The ground-state spin of V₁₁ as a ring of 11 with third-neighbour bonds

All 11 sites are V⁴⁺ (s = 1/2). H = Σ J Sᵢ·Sⱼ over 22 bonds (model values, cm⁻¹):
J = 120 on 1–4, 1–9, 2–5, 2–10, 3–6, 3–11, 4–7, 5–8, 6–9, 7–10, 8–11
J = 40 on 1–2, 1–11, 2–3, 3–4, 4–5, 5–6, 6–7, 7–8, 8–9, 9–10, 10–11
Without diagonalizing, which total spin from 1/2 to 11/2 has the least energy E(S)? M is the total Sᶻ.

Bounds are rounded outwards (lower ones down, upper ones up) unless marked “about”. Differences and the percentage come from the printed bounds.

Lieb–Mattis fails on the loop 1–2–3–6–9–1, with its 5 antiferromagnetic bonds. A best collinear state turns 2, 3, 4, 8, 9 down and frustrates 1–11, 2–3, 3–4, 5–6, 6–7, 7–10, 8–9, 10–11, for an energy −440 + 2×100 = −240 and |M| = 1/2. A matrix-product state certifies E(1/2) ≤ −552.3. Any sector with a lower bound above that is out.

Split H − 275M into solvable pieces and their symmetry images, whose minima add up to a lower bound. S(A) sums the spins on the sites A, and a ⊗ b → c gives the sizes of two spins and of their sum. M′ is a piece's own M:
  100 S₁·S₄ − 100M′ is least at 1/2 ⊗ 1/2 → 0: 100×(−0.75) − 100×0 = −75; likewise S₁·S₉, S₂·S₅, S₂·S₁₀, S₃·S₆, S₃·S₁₁, S₄·S₇, S₅·S₈, S₆·S₉, S₇·S₁₀ and S₈·S₁₁
  10 S(1,3)·S(2,4,11) − 15M′ is least at 1 ⊗ 3/2 → 1/2: 10×(−2.5) − 15×(1/2) = −32.5 [11 images]
Bonds in several pieces get their full J: 4×10 = 40 on 1–2; 100 + 2×10 = 120 on 1–4 (and bonds equivalent by symmetry). The pieces' fields total 2×100 + 5×15 = 275 on every site. The sum is −11×75 − 11×32.5 = −1182.5, so at M = S, E(S) ≥ −1182.5 + 275S. That reaches −552.3 at S ≈ 2.29, and excludes S ≥ 5/2.

A moment bound minimizes ⟨H⟩ requiring only ⟨O†O⟩ ≥ 0 for spin polynomials O of a given degree (at degree 3, scalars and vectors on connected sites), and that S² acts as S(S+1) in the moments used. Optimality adds two facts about a sector's lowest state: ⟨[H, Sᵢ·Sⱼ×Sₖ]⟩ = 0, and ⟨[O, [H, O]]⟩ ≥ 0 for O = Σ c Sᵢ·Sⱼ. Certified bounds on E(S) (costs are for S = 1/2), with a dash where one wasn't run:
S | multiplets | degree 1 (5 moments, <0.1 s) ≥ | degree 2 (65, <0.1 s) ≥ | + optimality (65, 0.2 s) ≥ | + degree 3 (359, 0.9 s) ≥ | trial ≤
1/2 | 132 | −946.07 | −565.13 | −563.14 | −553.45 | −552.30
3/2 | 165 | −870.53 | −503.63 | −502.52 | −484.74 | −478.08
5/2 | 110 | −744.64 | −346.42 | – | – | –
The spins not listed are already excluded.

Degree 1 removes none; degree 2 removes S = 3/2. E(1/2) is enclosed to 1.15 cm⁻¹ (0.21% of 552.3). So the ground state has S = 1/2, as the collinear state suggests. The lowest level of another spin lies between −484.74 + 552.3 = 67.56 and −478.08 + 553.45 = 75.37 cm⁻¹ higher. In H − hM, no higher spin crosses before h = 67.56 cm⁻¹, about 72 T at g = 2 (0.9337 cm⁻¹ per tesla).

Uncertified, symmetrized ⟨Sᵢ·Sⱼ⟩ at S = 1/2 in the last relaxation (trial state in brackets), for one bond of each symmetry class: 0.003 (0.003) on 1–2, −0.42 (−0.42) on 1–4.